Exactly solvable pieces for the spin-1/2 Heisenberg model on a bond-depleted face-centred cubic lattice, J = (1, 1)

Spins 1/2 sit on an infinite face-centred cubic lattice with 1/6 of its bonds removed. Its 3D cell has two sites (A, B), and B(−1,0,0) is B shifted by (−1,0,0) cells. Each cell's ten bonds form two symmetry classes:
class 1, J₁ = 1: A–B, A–B(−1,0,0), A–B(0,1,0), A–B(0,0,1), A–B(−1,1,0), A–B(−1,0,1), A–B(0,1,1), A–B(−1,1,1) (making a connected net)
class 2, J₂ = 1: A–A(1,0,0), A–A(0,1,0) (making sheets)
H = Σ J Sᵢ·Sⱼ counts each bond once, with ħ = 1. Bound the ground-state energy per site, e.

Decimal bounds are rounded outwards (lower ones down, upper ones up). Gaps and percentages come from the printed numbers.

Let cₖ be the mean of ⟨S·S⟩ over class k. The classes have 4 and 1 bonds per site, so e = 4c₁ + c₂. An operator inequality on a small piece, averaged over its symmetry copies, constrains c₁ and c₂ in any state. Minimizing e under such constraints gives a lower bound. A piece's sites are numbered as listed, and a sum of spins shares its letter with its quantum number.

Single bonds allow −3/4 ≤ c₁, c₂ ≤ 1/4, so e ≥ −15/4, with the optimum c = (−3/4, −3/4).

Stars.
(a) On the eight-arm star {A, B, B(−1,0,0), B(0,1,0), B(0,0,1), B(−1,1,0), B(−1,0,1), B(0,1,1), B(−1,1,1)}, K = S₂+…+S₉ and T = S₁+K give S₁·K = (1/2)T(T+1) − (1/2)K(K+1) − 3/8, with minimum −5/2 at (K, T) = (4, 7/2) (next −2 at (3, 5/2), then −3/2 at (2, 3/2)). Its eight bonds of class 1 give 8c₁ ≥ −5/2, which the last optimum's −6 violates.
(b) On the twelve-arm star {A, B, A(1,0,0), A(−1,0,0), A(0,1,0), A(0,−1,0), B(−1,0,0), B(0,1,0), B(0,0,1), B(−1,1,0), B(−1,0,1), B(0,1,1), B(−1,1,1)}, K = S₂+…+S₁₃ and T = S₁+K give S₁·K = (1/2)T(T+1) − (1/2)K(K+1) − 3/8, with minimum −7/2 at (K, T) = (6, 11/2) (next −3 at (5, 9/2), then −5/2 at (4, 7/2)). Its eight class-1 and four class-2 bonds give 8c₁ + 4c₂ ≥ −7/2, which the last optimum's −9 violates.
By (a) and (b), e = (1/4)(8c₁) + (1/4)(8c₁ + 4c₂) ≥ −5/8 − 7/8 = −3/2, now at c = (−5/16, −1/4).

Simplices.
(c) On the triangle {A, B, A(1,0,0)}, T = S₁+S₂+S₃ gives S₁·S₂ + S₁·S₃ + S₂·S₃ = (1/2)T(T+1) − 9/8, with minimum −3/4 at T = 1/2 (next 3/4 at 3/2). Its bonds 1–2, 2–3 (class 1) and 1–3 (class 2) give 2c₁ + c₂ ≥ −3/4, which the last optimum's −7/8 violates.
By (a) and (c), e = (1/4)(8c₁) + (2c₁ + c₂) ≥ −5/8 − 3/4 = −11/8, now at c = (−5/16, −1/8).

Complete multipartite pieces.
(d) On the square pyramid {A, B, B(0,0,1), A(1,0,0), A(0,−1,0)}, K = S₂+S₃, L = S₄+S₅ and T = S₁+K+L give S₁·K + S₁·L + K·L = (1/2)T(T+1) − (1/2)L(L+1) − (1/2)K(K+1) − 3/8, with minimum −2 at (K, L, T) = (1, 1, 1/2) (next −1 at (0, 1, 1/2)), up to swapping like groups of sites. Its bonds 1–2, 1–3, 2–4, 2–5, 3–4, 3–5 (class 1) and 1–4, 1–5 (class 2) give 6c₁ + 2c₂ ≥ −2, which the last optimum's −17/8 violates.
By (a) and (d), e = (1/8)(8c₁) + (1/2)(6c₁ + 2c₂) ≥ −5/16 − 1 = −21/16, now at c = (−5/16, −1/16).

Pieces with weighted inner bonds.
(e) On the four-triangle windmill {B, A, A(0,−1,0), A(1,0,0), A(1,−1,0), A(0,0,−1), A(0,−1,−1), A(1,0,−1), A(1,−1,−1)}, K = S₂+S₃, L = S₄+S₅, M = S₆+S₇, N = S₈+S₉, P = K+L+M+N and T = S₁+P give 2S₁·P + S₈·S₉ + S₆·S₇ + S₄·S₅ + S₂·S₃ = T(T+1) − P(P+1) + (1/2)N(N+1) + (1/2)M(M+1) + (1/2)L(L+1) + (1/2)K(K+1) − 15/4, with minimum −4 at (K, L, M, N, P, T) = (0, 0, 0, 1, 1, 1/2), (0, 0, 1, 1, 2, 3/2), (0, 1, 1, 1, 3, 5/2) and (1, 1, 1, 1, 4, 7/2) (next −3), up to swapping like groups of sites. Its eight class-1 and four class-2 bonds, counted with their weights, give 16c₁ + 4c₂ ≥ −4, which the last optimum's −21/4 violates.
By (e), e = (1/4)(16c₁ + 4c₂) ≥ −1, now at c = (−3/16, −1/4).

Trial states give upper bounds.
Put B down and A up in every cell. Then 8 of 8 and 0 of 2 bonds are antiparallel, so c = (−1/4, 1/4) and e ≤ −3/4 = −0.75.
On each antiparallel bond, with i up and j down, now apply exp(−2iθ SˣᵢSʸⱼ), and write s = sin θ, u = cos θ. These gates commute, and a partner of spin S shortens a site's mean spin by u^(2S). Summing 2S over a site's partners gives m = 8. With g = uᵐ⁻¹, a gated bond's ⟨S·S⟩ is multiplied by gᵢgⱼ + s(gᵢ + gⱼ), and any other's by u^(2S) for each partner that its ends don't share:
  c₁ = −(1/4)u¹⁴ − (1/2)su⁷
  c₂ = (1/4)u⁸
At s = 0.15, c ≈ (−0.28244, 0.22825) and e ≤ −0.9015.

Each row keeps the pieces above it, except in the last column. Gaps run from the exact fractions above to the −0.9015 of the gated state, relative to its magnitude.
pieces added | inequalities kept for these pieces (the strongest for each left side) | e ≥ | gap | e ≥ from these and single bonds
single bonds | 4 | −3.7500 | 316% | −3.7500
stars | 7 | −1.5000 | 66% | −1.5000
simplices | 1 | −1.3750 | 53% | −1.7500
complete multipartite pieces | 6 | −1.3125 | 46% | −1.3750
pieces with weighted inner bonds | 37 | −1.0000 | 11% | −1.0000
The last column also rests on:
  8c₁ ≥ −3, from equal weights on the complete bipartite graph of 2 + 4 sites {A, A(1,0,0), B, B(0,1,0), B(0,0,1), B(0,1,1)}
  for simplices, e = (−c₂) + 2(2c₁ + c₂) ≥ −1/4 − 3/2 = −7/4
  for complete multipartite pieces, e = (1/2)(6c₁ + 2c₂) + (1/8)(8c₁) ≥ −1 − 3/8 = −11/8
Of the inequalities kept in all rows together, 45 aren't printed above, as no bound in the table needs them.

So −1.0000 ≤ e ≤ −0.9015. With e ≤ −0.9015, single bonds and the lettered inequalities force −0.313 ≤ c₁ ≤ −0.075; c₂ ≥ −0.599.

Varying J₂ alone also uses:
  16c₁ + 8c₂ ≥ −5, from weights 2 (1–2, 1–3, 1–4, 1–5, 1–6, 1–7, 1–8, 1–9) and 1 (2–4, 2–5, 3–4, 3–5, 6–8, 6–9, 7–8, 7–9) on the 9-site piece {B, A, A(1,−1,0), A(1,0,0), A(0,−1,0), A(0,0,−1), A(1,−1,−1), A(1,0,−1), A(0,−1,−1)}
The bound is then a broken line:
J₂ | optimal c | e ≥
0 to 1 | (−5/16, 1/4) | −5/4 + (1/4)J₂
1 to 2 | (−3/16, −1/4) | −3/4 − (1/4)J₂